Three charges in a plane: a moment bootstrap for the energy, and which identities to add

Particles 1, 2 and 3 move in the xy plane with masses 1, 10 and 2 and charges −1, −1 and 4, and their centre of mass is at rest. The distances of 1 and 2 from 3 are a and b, and from each other u. Throughout, ∇² stands for Σ∇ᵢ²/mᵢ and ∇f·∇g for Σ∇ᵢf·∇ᵢg/mᵢ, summed over the moving particles. E is the ground-state energy. In units with ħ = 1, in which the Coulomb energy of unit charges at unit distance is 1,
  H = −∇²/2 + V, with V = −4/a − 4/b + 1/u.
A large variational calculation gives E ≈ −68.738 (computed), and the continuum starts at −160/3. The task is to prove a lower bound without a basis set.

The configurations are |a − b| ≤ u ≤ a + b. The cosines of the triangle's angles at 1, 2 and 3 are c₁ = (a² + u² − b²)/(2au), c₂ = (b² + u² − a²)/(2bu) and c = (a² + b² − u²)/(2ab). The lowest state is unique and has no nodes, so it is a function of a, b and u. With Δ = ∇²,
  |∇a|² = 3/2, |∇b|² = 3/5, |∇u|² = 11/10, ∇a·∇b = c/2, ∇a·∇u = c₁, ∇b·∇u = c₂/10, Δa = 3/(2a), Δb = 3/(5b), Δu = 11/(10u).

Let ψ be the lowest state, ⟨X⟩ the mean of X with weight |ψ|², and g = ∇ ln ψ. For any function f, ⟨f(H − E)⟩ = 0, which after integrating by parts reads
  ⟨f|g|²/2 + f(V − E) − Δf/4⟩ = 0.
For any vector field Y, integrating by parts gives
  ⟨Y·g + div Y/2⟩ = 0,
where div(h∇v) = ∇h·∇v + hΔv. Here Y and ∇f must stay bounded near the charges, have no jumps, and grow at most like a power, so that no boundary term is left. The bootstrap keeps a few of these identities, forgets that they come from a wave function, and allows any probability distribution of the configuration and of g that satisfies them. The bound is the lowest energy of any allowed distribution. An identity that this distribution already satisfies can't improve it alone. One that it violates may not either, if other distributions tie with it. To prove a bound, add the identities with multipliers, so that f and Y become sums, and κ multiplies the virial theorem, ⟨|g|²/2 − V′/2⟩ = 0, where V′ is the derivative of V with respect to a dilation, which multiplies each term by its degree in length. Completing the square in g gives
  ⟨f(V − E) − κV′/2 − Δf/4 + div Y/2 − |Y|²/(2(f + κ))⟩ ≤ 0, provided that f ≥ 0 and f + κ ≥ 0.
So if the function in these brackets is nowhere negative with E₀ in place of E, then (E − E₀)⟨f⟩ ≥ 0, and E ≥ E₀. “Proved” means that this was verified rigorously for all configurations by Bernstein subdivision. Proved bounds are rounded down, and the gaps and their percentages come from the bounds and E as printed. Limits are for ε → 0⁺, and a vanishing probability can still add to a mean that is large there. The distributions are rounded, so they meet even the kept identities only to within about 3% of their terms.

Each round scans a list of 29 simple identities for single additions, taking each f with its matching Y. It also looks for groups, by adding all the identities up to some degree and, if they gain, dropping the least useful in turn. It sets aside additions that gain too little, are numerically doubtful, or would bring more than 8 new identities or 20 in all. Of the rest it keeps the one with the largest estimate of ln(old gap/new gap)/(n + 1), even if another has a better bound. Here n is the number of identities added, and the gap is to the computed E. Any other additions shown are picked afterwards, and only if their bounds are worse and don't nearly tie. The tests on the distributions also come afterwards, and play no part in the choice.

Start with (1), (2) and (3):
  (1) f = 1: ⟨|g|²⟩/2 − 4⟨1/a⟩ − 4⟨1/b⟩ + ⟨1/u⟩ − E = 0.
  (2) Y = ∇a: ⟨∇a·g⟩ + 3⟨1/a⟩/4 = 0.
  (3) Y = ∇b: ⟨∇b·g⟩ + 3⟨1/b⟩/10 = 0.
With f = 1 and Y = 5.4∇a + 13.34∇b, E ≥ −112 is proved, which leaves a gap of 43 to the computed E.
The allowed distribution with the lowest energy is about this one (computed), which no wave function has:
  probability 1 at a = 0.1, b = 1/ε + 0.1, u = 1/ε (particle 2 far away, in line on the same side of 3), with g = −5.4∇a − 13.3∇b
  probability 36ε at a = 0.1 + ε, b = ε, u = 0.1 (particle 2 at 3, in line on the same side of 3), with g = −5.4∇a − 13.3∇b
  probability 9.6ε at a = ε, b = 0.1 + ε, u = 0.1 (particle 1 at 3, in line on the same side of 3), with g = −5.4∇a − 13.3∇b

Round 1. Some of the candidate identities, tested on this distribution with E = −112:
  (4) f = u: ⟨u|g|²⟩/2 − 11⟨1/u⟩/40 + 1 − 4⟨u/a⟩ − 4⟨u/b⟩ − E⟨u⟩ = 0.
    Here the left side tends to +∞.
  (5) Y = u∇u: ⟨u∇u·g⟩ + 11/10 = 0.
    Here the left side tends to +∞.
  (6) f = b: ⟨b|g|²⟩/2 − 3⟨1/b⟩/20 − 4 − 4⟨b/a⟩ + ⟨b/u⟩ − E⟨b⟩ = 0.
    Here the left side tends to +∞.
  (7) Y = b∇a: ⟨b∇a·g⟩ + 3⟨b/a⟩/4 + ⟨c⟩/4 = 0.
    Here the left side tends to −∞.
  (8) Y = b∇b: ⟨b∇b·g⟩ + 3/5 = 0.
    Here the left side tends to −∞.
  (9) f = a: ⟨a|g|²⟩/2 − 3⟨1/a⟩/8 − 4 − 4⟨a/b⟩ + ⟨a/u⟩ − E⟨a⟩ = 0.
    Here the left side is 11.1 − 7.4 − 4.0 − 14.4 + 0 + 11.2 ≈ −3.5.
  (10) Y = a∇b: ⟨a∇b·g⟩ + 3⟨a/b⟩/10 + ⟨c⟩/4 = 0.
    Here the left side is −1.07 + 1.08 + 0.25 ≈ 0.26.
  (11) The virial theorem, from ⟨[H, G]⟩ = 0 for the generator G of dilations: ⟨|g|²⟩/2 − 2⟨1/a⟩ − 2⟨1/b⟩ + ⟨1/u⟩/2 = 0.
    Here the left side is 111 − 39 − 72 + 0 ≈ 0.
  (12) Y = u∇a: ⟨u∇a·g⟩ + 3⟨u/a⟩/4 + ⟨c₁⟩/2 = 0.
    Here the left side tends to −∞.
  (13) Y = u∇b: ⟨u∇b·g⟩ + 3⟨u/b⟩/10 + ⟨c₂⟩/20 = 0.
    Here the left side tends to −∞.
  (14) f = au: ⟨au|g|²⟩/2 − 11⟨a/u⟩/40 − 3⟨u/a⟩/8 + ⟨a⟩ − 4⟨au/b⟩ − 4⟨u⟩ − ⟨c₁⟩/2 − E⟨au⟩ = 0.
    Here the left side tends to +∞.
  (15) Y = au∇a: ⟨au∇a·g⟩ + 3⟨u⟩/2 + ⟨ac₁⟩/2 = 0.
    Here the left side tends to +∞.
  (16) Y = au∇b: ⟨au∇b·g⟩ + 3⟨au/b⟩/10 + ⟨ac₂⟩/20 + ⟨uc⟩/4 = 0.
    Here the left side tends to −∞.
Adding identities to those kept so far would give (computed):
  (4), (5), (6), (7), (8), (9), (10) and (11): E ≥ −74
  (4), (12) and (13): no gain (meaning under about 1% of what is left to gain)
  (11): no gain
  (14), (15) and (16): no gain
Keep (4), (5), (6), (7), (8), (9), (10) and (11). Leaving one of them out would give, for example (computed):
  (4), (5), (6), (7), (8), (9) and (10) alone: E ≥ −79
  (4), (5), (6), (7), (8), (10) and (11) alone: E ≥ −92
With f = 1 + 24a + 23.8b + 2.24u, Y = (26 + 140b)∇a + (46.5 + 350a + 260b)∇b + 133u∇u and κ = 3, E ≥ −74.4 is proved, which leaves a gap of 5.7.
The allowed distribution with the lowest energy is about this one (computed), which no wave function has:
  probability 0.618 at a = 0.105, b = 0.028, u = 0.095 (62° apart as seen from 3), with g = −4.04∇a − 12.2∇b − 1.7∇u
  probability 0.36 at a = 0.052, b = 0.089, u = 0.103 (90° apart as seen from 3), with g = −5.06∇a − 11.6∇b − 1.8∇u
  probability 0.022 at a = 0.052, b = 0.199, u = 0.147 (in line on the same side of 3), with g = −5.22∇a − 11.3∇b − 1.9∇u
  probability 2.5ε² at a = 1/ε + ε, b = ε, u = 1/ε (particle 2 at 3, particle 1 far away, in line on the same side of 3), with g = −13.3∇b − 5.07∇u
  probability 0.084ε² at a = 1/ε², b = 1/ε, u = 1/ε² + 1/ε (both far away, in line on opposite sides of 3), with g = −13.3∇b − 5.07∇u
  probability 0.02ε² at a = 1/ε², b = 1/ε² + 1/ε, u = 1/ε (both far away, in line on the same side of 3), with g = −2.9∇a − 12.8∇b

Round 2. Some of the candidate identities, tested on this distribution with E = −74.4:
  (17) Y = ∇u: ⟨∇u·g⟩ + 11⟨1/u⟩/20 = 0.
    Here the left side is −5.34 + 5.58 ≈ 0.24.
  (18) Y = a∇u: ⟨a∇u·g⟩ + 11⟨a/u⟩/20 + ⟨c₁⟩/2 = 0.
    Here the left side is −1.01 + 0.48 + 0.38 ≈ −0.15.
  (12) as above.
    Here the left side is −0.84 + 1.00 + 0.38 ≈ 0.54.
Adding identities to those kept so far would give (computed):
  (17): no gain
  (18): E ≥ −74.0
  (12): E ≥ −73.0
Keep (12). With f = 1 + 50a + 48.4b + 6.23u, Y = (47.66 + 255b + 50u)∇a + (80 + 750a + 530b)∇b + 282u∇u and κ = 6, E ≥ −73.1 is proved, which leaves a gap of 4.4.
The allowed distribution with the lowest energy is about this one (computed), which no wave function has:
  probability 0.45 at a = 0.059, b = 0.055, u = 0.096 (115° apart as seen from 3), with g = −5.03∇a − 11.6∇b − 2∇u
  probability 0.43 at a = 0.204, b = 0.026, u = 0.186 (43° apart as seen from 3), with g = −3.2∇a − 12.6∇b − 2.7∇u
  probability 0.12 at a = 0.033, b = 0.121, u = 0.088 (in line on the same side of 3), with g = −5.51∇a − 11.2∇b − 1.6∇u
  probability 0.023ε² at a = 1/ε², b = 1/ε, u = 1/ε² + 1/ε (both far away, in line on opposite sides of 3), with g = −0.89∇a − 13.3∇b − 5.02∇u
  probability 0.022ε² at a = 1/ε², b = 1/ε² + 1/ε, u = 1/ε (both far away, in line on the same side of 3), with g = −2.6∇a − 13∇b
  probability 0.02ε at a = 1/ε, b = 0.021, u = 1/ε + 0.021 (particle 1 far away, in line on opposite sides of 3), with g = −0.89∇a − 13.3∇b − 5.02∇u
  probability 0.0021ε² at a = 1/ε, b = 1/ε², u = 1/ε² + 1/ε (both far away, in line on opposite sides of 3), with g = −5.58∇a − 9.7∇b − 5.16∇u

Round 3. Some of the candidate identities, tested on this distribution with E = −73.1:
  (18) as above.
    Here the left side is −0.959 + 0.436 + 0.346 ≈ −0.177.
  (19) Y = a∇a: ⟨a∇a·g⟩ + 3/2 = 0.
    Here the left side is −1.50 + 1.50 ≈ 0.00.
  (13) as above.
    Here the left side is −1.40 + 1.47 + 0.01 ≈ 0.08.
  (17) as above.
    Here the left side is −5.33 + 4.60 ≈ −0.73.
Adding identities to those kept so far would give (computed):
  (18): E ≥ −72.5
  (19): no gain
  (13): E ≥ −72.6
  (18) and (19): E ≥ −72.1
  (17): E ≥ −72.9
Keep (18) and (19). With f = 1 + 72.8a + 128.7b + 18.7u, Y = (75 − 160a + 540b + 250u)∇a + (164 + 1220a + 1500b)∇b + (748u − 300a)∇u and κ = 12, E ≥ −72.2 is proved, which leaves a gap of 3.5.
One more round was tried, but did not end in a better proved bound.

With 14 identities, the gap is 8.0% of the first one, and 22% of the binding energy.